Free energy of a sixteen-vertex model on the square lattice

Each edge of the infinite square lattice is empty (0) or carries a bond (1). A vertex has Boltzmann weight 1 with no bond or two bonds in line; 3 with one bond; 2 with three bonds; and is otherwise forbidden. Bound κ = lim Z^(1/N), where Z sums these weights on a rectangle of N vertices, with the outgoing edges free. The free energy per vertex is −kT ln κ.

Bounds are rounded outwards (lower ones down, upper ones up), and the gaps between them come from the printed numbers.

Let λₙ and μₙ be the growth factors of Z per row on an open strip and on a cylinder, with rows of n vertices. Building Z column by column instead uses a matrix S that is symmetric, because the weights are mirror symmetric. Rayleigh's principle for S, with half of a strip as trial vector, gives κ^(n−m) ≥ λₙ/λₘ for even m < n, and tr Sⁿ gives κⁿ ≤ μₙ for even n (Calkin–Wilf).

Each growth factor is the top eigenvalue of a transfer matrix T, in which a row stands for the n edges that lead to the next. Rows equivalent under spatial symmetry form one class. Entry (i, j) sums the weights of all rows of class j that can follow one of class i. Rows that are forbidden, or that nothing can follow, are left out.

With no vertices a row is one free edge, so λ₀ = 2.
Strip of 1, on 0, 1: T = [8 5; 5 5], so λ₁ = (13 + √109)/2 ≈ 11.720.
Strip of 2, on 00, 01, 11: T = [32 40 13; 20 33 13; 13 26 13] has the characteristic factor x³ − 78x² + 594x − 455, so λ₂ ≈ 69.554.
Cylinder of 2, joined both ways round, on 00, 01, 11: T = [20 10 13; 5 26 3; 13 6 9] has the characteristic factor x³ − 55x² + 697x − 256, so μ₂ ≈ 35.651.
Strip of 3, on 000, 001, 010, 011, 101, 111: T = [128 160 80 104 49 35; 80 129 52 87 49 35; 80 104 80 104 35 33; 52 87 52 85 35 33; 49 98 35 70 49 35; 35 70 33 66 35 33] maps (36, 27, 27, 21, 20, 16) to (14812, 11134, 11260, 8638, 8365, 6655), so 8638/21 ≤ λ₃ ≤ 8365/20. Numerically, λ₃ ≈ 413.29.
Cylinder of 3, on 000, 001, 011, 111: T = [56 150 39 35; 50 60 101 9; 13 101 39 23; 35 27 69 13] maps (41, 31, 24, 20) to (8582, 6514, 5060, 4188), so 8582/41 ≤ μ₃ ≤ 5060/24. Numerically, μ₃ ≈ 210.07.
Strip of 4, on 0000, 0001, 0010, 0011, 0101, 0110, 0111, 1001, 1011, 1111: T = [512 640 640 416 392 208 280 202 250 97; 320 522 404 333 321 140 237 202 250 97; 320 404 528 348 336 208 272 125 226 87; 208 333 348 305 269 132 219 125 226 87; 196 321 336 269 293 140 227 125 226 87; 208 280 416 264 280 208 264 97 174 85; 140 237 272 219 227 132 217 97 174 85; 202 404 250 250 250 97 194 202 250 97; 125 250 226 226 226 87 174 125 226 87; 97 194 174 174 174 85 170 97 174 85] maps (54, 41, 41, 32, 31, 32, 25, 31, 24, 19) to (133353, 100363, 101452, 77903, 76319, 78950, 60921, 75531, 58590, 47056), so 77903/32 ≤ λ₄ ≤ 47056/19. Numerically, λ₄ ≈ 2456.1.
Cylinder of 4, on 0000, 0001, 0011, 0101, 0111, 1111: T = [272 560 520 242 140 97; 140 553 250 116 352 27; 130 250 373 174 160 61; 121 232 348 202 172 57; 35 352 160 86 252 35; 97 108 244 114 140 49] maps (24, 18, 14, 14, 11, 9) to (29689, 22553, 17587, 17185, 13707, 11265), so 17185/14 ≤ μ₄ ≤ 17587/14. Numerically, μ₄ ≈ 1247.5.

Each eigenvalue lies between a Rayleigh quotient and the largest ratio (Tv)ᵢ/vᵢ of a positive vector (Collatz–Wielandt), and what follows uses those enclosures unrounded, or the exact values. The table takes the best m, and gives the least gap so far in ln κ over the estimated entropy, Δ ≈ 0.942 per vertex.
n | m | κ ≥ | κ ≤ | gap/Δ | time
1 | 0 | 5.8600 | – | – | <0.01 s
2 | 0 | 5.8971 | 5.9709 | 1.3% | <0.01 s
3 | 2 | 5.9420 | – | 0.52% | <0.01 s
4 | 2 | 5.94243 | 5.94305 | 0.011% | <0.01 s
5 | 4 | 5.94291 | – | 0.0025% | <0.01 s
6 | 4 | 5.9429244 | 5.9429307 | 0.00011% | <0.01 s
7 | 6 | 5.94292987 | – | 1.5×10⁻⁵% | <0.01 s
8 | 6 | 5.9429299225 | 5.9429299911 | 1.2×10⁻⁶% | <0.01 s
9 | 8 | 5.9429299846 | – | 1.2×10⁻⁷% | <0.01 s

The trial vector may also weight the states 0, 1 along each side of the strip: (4, 3) lifts √(λ₂/λ₀) from 5.89719 to 5.94202, and (4, 3) lifts √(λ₄/λ₂) from 5.9424395 to 5.9429227.

Altogether 5.9429299846 ≤ κ ≤ 5.9429299911, so 1.7822022751 ≤ ln κ ≤ 1.7822022763. With all weights raised to the powers 1 ∓ 0.0001, μ₈ gives κ ≤ 5.9424304956 and κ ≤ 5.9434295378. As ln κ is convex in that power, chords to κ ≥ 5.9429299846 bound its slope, the mean log weight per vertex: 0.840511 ≤ ⟨ln w⟩ ≤ 0.840549. So the entropy has 0.941653 ≤ ln κ − ⟨ln w⟩ ≤ 0.941692.